Delsarte–Yudin bounds for 81 axes on ℝP⁸ with the Yukawa repulsion exp(−1.5r)/r

N = 81 undirected axes in ℝ⁹ act as classical particles. Two at an angle θ have the distance r = sin θ. The energy E sums exp(−1.5r)/r over all 3240 pairs, and E₀ is its minimum.

Bounds are rounded outwards (lower ones down, upper ones up). Gaps come from the printed bounds.

Write exp(−1.5r)/r as f(t), with t = cos²θ. The zonal polynomials of ℝP⁸ are P₁ = (9t − 1)/8, P₂ = (143t² − 66t + 3)/80, P₃ = (221t³ − 195t² + 39t − 1)/64, P₄ = (969t⁴ − 1292t³ + 510t² − 60t + 1)/128, … By the addition theorem, each structure factor S_k = 1 + (2/81) Σ_pairs P_k(t) is a sum of squares. For h = Σ c_k P_k,
E = 3280.5 c₀ − 40.5 h(1) + Σ_pairs (f − h) + 40.5 Σ_(k≥1) c_k S_k,
so E₀ ≥ 3280.5 c₀ − 40.5 h(1) if h ≤ f and c₁, c₂, … ≥ 0.

Where should h touch f? The uniform moments are ⟨t^j⟩ = 1/9, 1/33, 5/429, … If S₁ to S_m vanished, a particle's 80 partners would have Σ t^j = 81⟨t^j⟩ − 1 = 8, 16/11, −8/143, … up to j = m. Rule m, the Gauss or Radau quadrature for these sums, puts w partners at each root t of a polynomial. As f's derivatives are nonnegative, its Hermite interpolant there is an h ≤ f. Each has c_k ≥ 0, and proves E₀ ≥ 40.5 Σ w f. The last column is the rule's own 1 + Σ w P_(m+1)(t), which no real configuration can make negative. All entries are calculated from the unrounded t and w.
m | polynomial | t (w) | f(t) | lower bound | S_(m+1)
1 | 10t − 1 | 1/10 (80) | 0.2540 | 823.0 | −1.2
2 | t(11t − 2) | 0 (36), 2/11 (44) | 0.2231, 0.2847 | 832.584 | 1.1
At m = 3, 143t² + 44t − 7 has a root outside (0, 1). Rule 2 has S₄ = 1.4, S₅ = 0.60, S₆ = 1.3, S₇ = 0.91, S₈ = 1.0, and nothing negative up to k = 14, so by duality those degrees add nothing.

For an explicit h of degree 2, round the nodes to 0, 0.2, 0.2 (doubled where h is tangent). Calculated unrounded and shown to 6 decimals, f's divided differences are
order 0: 0.22313, 0.292272, 0.292272
order 1: 0.345711, 0.427748
order 2: 0.410184
h = 0.22313 + 0.345711t + 0.410184t(t − 0.2)
= 0.22313 + 0.263674t + 0.410184t²
= 0.264857 + 0.402658 P₁ + 0.229474 P₂.
Here f − h = t(t − 0.2)² f⁽³⁾(ξ)/6 ≥ 0, h(1) = 0.896989 and E₀ ≥ 832.53.

The best of 435 numerical descents has, numerically, 81 inequivalent sites, with t from 0 to 0.297. Its verified energy gives 832.584 ≤ E₀ ≤ 833.160. Random positions average 868.83, so the correlation energy (the amount that the upper bound saves) is 35.67. Relative to the correlation energy, the gap is 28% at degree 1 and 1.6% at 2.

Of the remaining gap of 0.576, Σ (f − h) supplies 95.5% (all shares are uncertified, and from unrounded values). Here the trial's pairs are assigned to the relaxed optimum's nearest shell in t:
r | partners, relaxed | partners, trial | share of gap
0.905 | 44.0 | 38.2 | 52.3%
1.000 | 36.0 | 41.8 | 43.2%
The S_k supply 4.5%. Forbidding P_k at degree 2 adds the last column to the relative gap. A 0 means zero within the solvers' tolerance.
k | c_k | relaxed S_k | trial S_k | share of gap | loss
1 | 0.399 | 0 | 2.9×10⁻⁵ | 0.1% | 307%
2 | 0.220 | 0 | 0.0028 | 4.4% | 27%

No slack term can exceed the gap, so a ground state has every r ≥ 0.41 (by interval bounds on the last f − h; the trial's least is 0.839) and S₁ ≤ 0.576/(40.5c₁) ≤ 0.036.